The dipole moment μ_z of bromomethane from energy bounds alone

Bromomethane, H₃CBr, has C–Br in that order along the threefold axis z, and one H in the yz plane. It has C–H = 1.10 Å, C–Br = 1.95 Å and ∠HCBr = 108°. Ĥ is the Coulomb Hamiltonian of 6 electrons (38 more are frozen) in 8 orbitals: 10a₁² 6e⁴ of Hartree–Fock (RHF) in cc-pVDZ, and the span of their 5 most occupied MP2 natural virtuals. Its rounded integrals define a finite-basis problem, not the continuum one. Energies are in mEh, with totals counted from E(RHF) = −2612.000 Eh. The Fock levels are 10a₁ −501 (60% on Br), 6e −398 (94% on Br), 11a₁ 286 (55% on C), 7e 705 and 8e 787. Percentages are uncertified weights of orbitals on sets of like atoms and, below, of vectors in excitations i → a of the RHF determinant (only the largest are listed).

ψ is the lowest of 606 ¹A′ states (in Cs), and A is the dipole moment μ_z, Σqz over all charges q, about the centre of nuclear charge (in D). Operators are projected on these states. Enclose ⟨A⟩ in ψ from the concavity of the lowest energy of Ĥ + λA, using a sharp floor under the second level and these trial states, found anew at each λ in fixed orbitals: configuration interaction truncated by excitation rank. Bounds are rounded outwards. Widths are taken from the printed bounds; other table entries, intermediate steps and diagnostics use unrounded values.

As exceptions, the worked example's bounds on ⟨A⟩, its δ, each λ* and ratios quoted in the text come from the printed numbers. The Ritz bound U is rounded up, and Temple's L down.

Shell by shell, RHF gives 0.685 (frozen electrons) + 2×1.318 (10a₁) − 4×1.362 (6e) ≈ −2.13. A's spectrum lies between A₋ = −20.6 and A₊ = 15.5. With ψ as a trial state, the lowest ¹A′ level of Ĥ + λ(A + 2.1) obeys E₀(λ) ≤ E₀(0) + λ(⟨A⟩ + 2.1). So ⟨A⟩ is enclosed by a Ritz bound U ≥ E₀(0) and Temple's L = E − σ²/(β − E) ≤ E₀(±λ), where E and σ are a trial state's mean energy and spread. β is the second level (at λ = 0, 96% 6e → 11a₁) rounded down, and is proved by an untimed Cholesky factorization after lifting the lowest state. λ is in mEh per D.

CISDT (239 functions) has U = −70.0. At λ = 20, L = −93.57 − 72.150²/(310 + 93.57) ≈ −106.5, so ⟨A⟩ ≥ −2.1 + (−106.5 + 70.0)/20 ≈ −4.0. At λ = −20, L = −86.97 − 64.383²/(278 + 86.97) ≈ −98.4, so ⟨A⟩ ≤ −2.1 + (−70.0 + 98.4)/20 ≈ −0.6.
λ | E | σ | β | L | ⟨A⟩
−100 | −508.0 | 82.2 | −124 | −525.6 | ≤ 2.5
−50 | −183.5 | 44.3 | 174 | −189.1 | ≤ 0.3
−20 | −87.0 | 64.4 | 278 | −98.4 | ≤ −0.6
−10 | −73.5 | 72.2 | 298 | −87.6 | ≤ −0.3
−5 | −70.5 | 74.9 | 305 | −85.5 | ≤ 1.0
0 | −70.0 | 76.5 | 310 | −85.5 | –
5 | −72.1 | 77.0 | 313 | −87.5 | ≥ −5.6
10 | −76.7 | 76.4 | 313 | −91.7 | ≥ −4.3
20 | −93.6 | 72.2 | 310 | −106.5 | ≥ −4.0
50 | −204.5 | 56.1 | 257 | −211.4 | ≥ −5.0
100 | −571.2 | 98.2 | 61 | −586.5 | ≥ −7.3

Summed over excited states, the uncertified curvature −E₀″(0) is χ = 2×3.36²/575 (89% 10a₁ → 11a₁) + 2×5.23²/932 (84% 6e → 7e) + … ≈ 0.0995. If the uncertainty δ = U − L(0) = 15.5 and χ stayed constant, ±λ would give a width of 2δ/λ + χλ, which is least, 3.5, at λ* = √(31.0/0.0995) ≈ 18. Of the actual 3.4, rounding aside, about 61% comes from curvature, 33% from the errors of L and the rest from the error of U.

For each trial space, trying round λ in a range set by λ*, the excitation gap and A's spread, and with the width in units of 0.140, the distance from RHF's −2.125 to the uncertified true −2.265:
trial | dimension | ms each | δ | λ* | best λ tried | lower | upper | width
RHF | 1 | <0.1 | 430 | 93 | 50, −20 | A₋ | A₊ | 260
CISD | 73 | 0.7 | 17 | 18 | ±20 | −4.6 | 0.4 | 36
CISDT | 239 | 3 | 16 | 18 | ±20 | −4.0 | −0.6 | 24
CISDTQ | 464 | 12 | 0.16 | 1.8 | ±2 | −2.44 | −2.07 | 2.6
CISDTQ5 | 578 | 23 | 0.099 | 1.4 | ±1 | −2.42 | −2.11 | 2.2

From CISDT to CISDTQ5, δ shrinks 160-fold and the width 11-fold. Every interval contains the RHF value, −2.125, so the direction of the correlation shift is not decided. ⟨A⟩ is negative, as CISDT is the first to prove. Of the uncertified shift, −0.140, changes of occupation (chiefly 10a₁ −0.033, 6e −0.049, 11a₁ +0.031, 7e +0.024 and 8e +0.026) supply −0.047. The other −0.093 is off-diagonal, A_pq times the density matrix, with its largest terms from 10a₁–11a₁ (2×4.03×(−0.0210) ≈ −0.17) and 6e–7e (4×2.46×0.00772 ≈ 0.076).

Varying C–Br, with new orbitals but λ kept near its best value above, CISDTQ5 gives:
C–Br | RHF value | β − U | δ | λ | lower | upper
1.70 Å | −1.65 | 471 | 0.053 | ±1 | −1.90 | −1.70
1.95 Å | −2.13 | 382 | 0.099 | ±1 | −2.42 | −2.11
2.30 Å | −3.23 | 244 | 0.23 | ±2 | −3.42 | −2.89
2.60 Å | −4.44 | 154 | 0.48 | ±2 | −4.25 | −3.37
3.10 Å | −6.63 | 66 | 1.8 | ±5 | −5.2 | −2.9

So ⟨A⟩ falls at each step up to 2.30 Å.